Lehmann's bounds on three ¹Ag levels of two electrons on four charges 3/4 (60° rhombus, R = 2.5 bohr)

Two electrons move in the continuum around fixed point charges: X(1), X(2), X(3) and X(4) go round a rhombus of side R, whose angle at X(1) is 60°, where R = 2.5. In atomic units Ĥ = h₁ + h₂ + 1/r₁₂, with h = −∇²/2 − (3/4)/r_X(1) − (3/4)/r_X(2) − (3/4)/r_X(3) − (3/4)/r_X(4). Energies omit the Coulomb energy among the centres, 5·(9/16)/2.5 + (9/16)/4.33 ≈ 1.255. The point group is D2h, with X(1) at (2.17, 0, 0), X(2) at (0, 1.25, 0), X(3) at (−2.17, 0, 0) and X(4) at (0, −1.25, 0). In the sector ¹Ag (totally symmetric), the levels are E₀ ≤ E₁ ≤ …, with each multiplet counted once. Enclose the lowest few together.

Energy bounds are rounded outwards (lower ones and ρ down, upper ones up), and certified gaps are rounded up. Heights above E₀ and their percentages come from the printed bounds.

The states of h below −0.238 are counted by the eigenvalues above 1 of its Birman–Schwinger kernel. Expanding that in 1540 Sturmians, with a bound on the rest, shows that eigenvalue number 29 is at most 0.963, so there are only 28: 7×ag + 5×b₃u + 5×b₂u + 4×b₁u + 2×b₁g + 2×b₂g + 2×b₃g + au. Gaussian orbitals |i⟩ approximate those, and b₁u + 3×ag + 2×b₃u + b₁g + b₂g + b₃g + b₂u more allow for correlation. Bounds on their residuals prove h ≥ Σ eᵢ|i⟩⟨i| − 0.238(1 − P), where P projects on all 38. These are the main ones used below, with their radius about the centre of charge, their mean inverse distance from each kind of centre (which shows where they sit) and their e:

orbital | √⟨r²⟩ | ⟨1/r_X(1)⟩ | ⟨1/r_X(2)⟩ | e
1ag | 1.84 | 0.48 | 0.66 | −1.3013
1b₃u | 2.59 | 0.60 | 0.41 | −0.9620
1b₂u | 2.37 | 0.36 | 0.65 | −0.8900
2ag | 3.2 | 0.51 | 0.42 | −0.6836
3ag | 4.2 | 0.29 | 0.31 | −0.5388
4ag | 4.3 | 0.25 | 0.29 | −0.4385
5ag | 6.8 | 0.21 | 0.20 | −0.3353

Without repulsion a configuration has its bare energy, the sum of its e. A state with an electron outside P is only known to lie above −1.3013 − 0.238 = −1.5393, a ceiling on every bound from these orbitals. Bazley's projection restores part of the repulsion: by Cauchy–Schwarz, 1/r₁₂ is at least the operator that is (Q r₁₂ Q)⁻¹ on a set Q of configurations and 0 elsewhere, so that replacement lowers every level.

Alone in Q, a configuration is lifted by 1/⟨r₁₂⟩, which is less than its true ⟨1/r₁₂⟩, while the others stay at their bare energies. The lowest few are:

sector | configuration | bare | ⟨r₁₂⟩ | bare + 1/⟨r₁₂⟩ | ⟨1/r₁₂⟩
¹Ag | (1ag)² | −1.3013 − 1.3013 = −2.6026 | 2.387 | −2.18 | 0.541
¹Ag | 1ag 2ag | −1.3013 − 0.6836 = −1.9849 | 3.273 | −1.68 | 0.437
¹Ag | (1b₃u)² | −0.9620 − 0.9620 = −1.9240 | 3.278 | −1.62 | 0.443
¹Ag | 1ag 3ag | −1.3013 − 0.5388 = −1.8401 | 4.209 | −1.60 | 0.316
¹Ag | (1b₂u)² | −0.8900 − 0.8900 = −1.7800 | 3.029 | −1.45 | 0.460
¹Ag | 1ag 4ag | −1.3013 − 0.4385 = −1.7398 | 4.372 | −1.51 | 0.282
¹Ag | 1ag 5ag | −1.3013 − 0.3353 = −1.6366 | 6.554 | −1.48 | 0.205

That projection supplies a ρ ≤ Eₙ. Take the lowest n Ritz functions ψ of K correlated Gaussians, with upper bounds λ and residuals r = (Ĥ − λ)ψ. If their matrix of (Ĥ − x)(Ĥ − ρ) has k negative eigenvalues, then at least k levels lie between x and ρ, so Eₙ₋ₖ > x. That is Lehmann's bound. Even with half its kinetic energy, h is certified to stay above −1.62. So with T the electrons' kinetic energy and any s > 0, Ĥ + c ≥ (T + s)/2 for c = 3.24 + s/2. Dividing the product by Ĥ + c gives a weighted bound, in which (ρ + c)μ takes the place of ‖r‖² when x is near λ, for a certified μ ≥ 2⟨r|(T + s)⁻¹|r⟩. For comparison, "one by one" estimates the gap from applying that to single functions from the top down, each taking as its ρ the better of the result for the level above and Bazley's bound on it.

¹Ag has 10·11/2 (ag⊗ag) + 7·8/2 (b₃u⊗b₃u) + 6·7/2 (b₂u⊗b₂u) + 5·6/2 (b₁u⊗b₁u) + 3·4/2 (b₁g⊗b₁g) + 3·4/2 (b₂g⊗b₂g) + 3·4/2 (b₃g⊗b₃g) + 1·2/2 (au⊗au) = 138 configurations. With Q made from the lowest orbitals:

orbitals | size of Q | E₀ ≥ | E₁ ≥ | E₂ ≥ | E₃ ≥
1 | 1 | −2.1837 | −1.9849 | −1.9240 | −1.8401
2 | 2 | −2.1781 | −1.9849 | −1.8401 | −1.7800
3 | 3 | −2.1721 | −1.9849 | −1.8401 | −1.7398
4 | 4 | −2.1701 | −1.9849 | −1.8401 | −1.7398
6 | 9 | −2.1613 | −1.7398 | −1.6941 | −1.6366
9 | 15 | −2.1610 | −1.6940 | −1.6366 | −1.5996
13 | 22 | −2.1589 | −1.6914 | −1.6366 | −1.5966
28 | 78 | −2.1564 | −1.6878 | −1.5970 | ceiling
33 | 109 | −2.1489 | −1.6817 | −1.5932 | ceiling
38 | 138 | −2.1461 | −1.6792 | −1.5926 | ceiling

Take n = 3, ρ = −1.54, s = 0.5 and c = 3.49. In brackets is each Ritz value's gap to its weighted lower bound, with both rounded outwards:

K | λ₀ | λ₁ | λ₂ | seconds
12 | −2.128 (0.295) | −1.660 (0.528) | −1.574 (0.384) | 0.4
24 | −2.134 (0.018) | −1.669 (0.170) | −1.5855 (0.1981) | 1.0
48 | −2.1361 (0.0039) | −1.6724 (0.0288) | −1.5880 (0.0462) | 3.2
96 | −2.13653 (0.00052) | −1.6731 (0.0041) | −1.5884 (0.0075) | 13
192 | −2.136580 (0.000063) | −1.67325 (0.00048) | −1.5885 (0.0011) | 46
384 | −2.1365859 (0.0000087) | −1.673261 (0.000077) | −1.58855 (0.00013) | 230

At K = 384, the certified gaps compare with the estimates from the matrix's diagonal alone:

level | ‖r‖²/(ρ − λ) | unweighted gap | μ(ρ + c)/(ρ − λ) | weighted gap | one by one
E₀ | 0.00666/0.5965859 ≈ 0.011 | 0.012 | 2.63×10⁻⁶·1.95/0.5965859 ≈ 8.6×10⁻⁶ | 0.0000087 | 1.0×10⁻⁵
E₁ | 0.00700/0.133261 ≈ 0.053 | 0.053 | 5.18×10⁻⁶·1.95/0.133261 ≈ 7.6×10⁻⁵ | 0.000077 | 0.00012
E₂ | 0.00426/0.04855 ≈ 0.088 | 0.088 | 3.15×10⁻⁶·1.95/0.04855 ≈ 0.00013 | 0.00013 | 0.00013

level | leading configurations (uncertified) | best enclosure | height above E₀
E₀ | (1ag)² 91% | [−2.1365946, −2.1365859] | —
E₁ | 1ag 2ag 57%, (1b₃u)² 28% | [−1.673338, −1.673261] | [0.4632479, 0.4633336] (±0.0092%)
E₂ | 1ag 3ag 69%, 1ag 5ag 10% | [−1.58868, −1.58855] | [0.5479059, 0.5480446] (±0.013%)